Bazley's bounds for two particles on a 3-sphere, with Rydberg-dressed repulsion

Two spin-½ fermions on the surface of a 3-sphere in ℝ⁴ have H = −½(∇₁² + ∇₂²) + V, with V = 10/(1 + r⁶) along the chord r, for unit radius. E is the lowest level of symmetry ¹P°, whose states are functions of r times z₁ + z₂.

Bounds are rounded outwards (lower ones down, upper ones up). Gaps come from the printed numbers.

Write the state as f(r) times the free state with orbital momenta 0 and 1. On f, H = 3/2 + K + V, and means ⟨…⟩ have the weight r²(4 − r²)^(3/2) on [0, 2]. Here Krᵏ = ¼k(k + 6) rᵏ − k(k + 1) rᵏ⁻², so Kr² = −6 + 4r². ⟨Krᵏ⟩ = 0 gives ⟨r²⟩ = 3/2, ⟨r⁴⟩ = 3, ⟨r⁶⟩ = 7, ⟨r⁸⟩ = 18 and ⟨r¹⁰⟩ = 99/2.

K has eigenfunctions f₀ = 1 and f₁ = 1 − (2/3)r², at 0 and 4, and ⟨f₁²⟩ = ⟨1 − (4/3)r² + (4/9)r⁴⟩ = 1 − 2 + 4/3 = 1/3. If P projects on the first n, Schwarz's inequality gives Bazley's V ≥ P(PV⁻¹P)⁻¹P. K plus this smaller operator is an n × n matrix with all other levels untouched, so its levels are lower bounds. V⁻¹ = (1 + r⁶)/10 needs
⟨f₀|1 + r⁶|f₀⟩ = ⟨1 + r⁶⟩ = 1 + 7 = 8
⟨f₀|1 + r⁶|f₁⟩ = ⟨1 − (2/3)r² + r⁶ − (2/3)r⁸⟩ = 1 − 1 + 7 − 12 = −5
⟨f₁|1 + r⁶|f₁⟩ = ⟨1 − (4/3)r² + (4/9)r⁴ + r⁶ − (4/3)r⁸ + (4/9)r¹⁰⟩ = 16/3.
Normalized, V⁻¹ ≈ [[0.8000, −0.8660], [−0.8660, 1.600]], which is inverted before rounding.
n = 1 gives the level 10/8 ≈ 1.250 < 4, so E − 3/2 ≥ 1.250.
For n = 2, inverting and adding K gives [[3.019, 1.634], [1.634, 5.509]], with lowest eigenvalue 4.264 − √(1.245² + 1.634²) ≈ 2.210 < 10, so E − 3/2 ≥ 2.209.

Rayleigh–Ritz in the same functions gives upper bounds. Here are the bounds on E − 3/2, with gaps relative to V's shift of this level, about 2.26.
n | lower | upper | gap
1 | 1.250 | 3.847 | 115%
2 | 2.209 | 2.277 | 3.0%
4 | 2.244 | 2.266 | 0.97%
8 | 2.26396 | 2.26414 | 0.0080%
16 | 2.264129048 | 2.264129061 | 5.8×10⁻⁷%
32 | 2.26412905994 | 2.26412905995 | 4.4×10⁻¹⁰%
Altogether 3.76412905994 ≤ E ≤ 3.76412905995.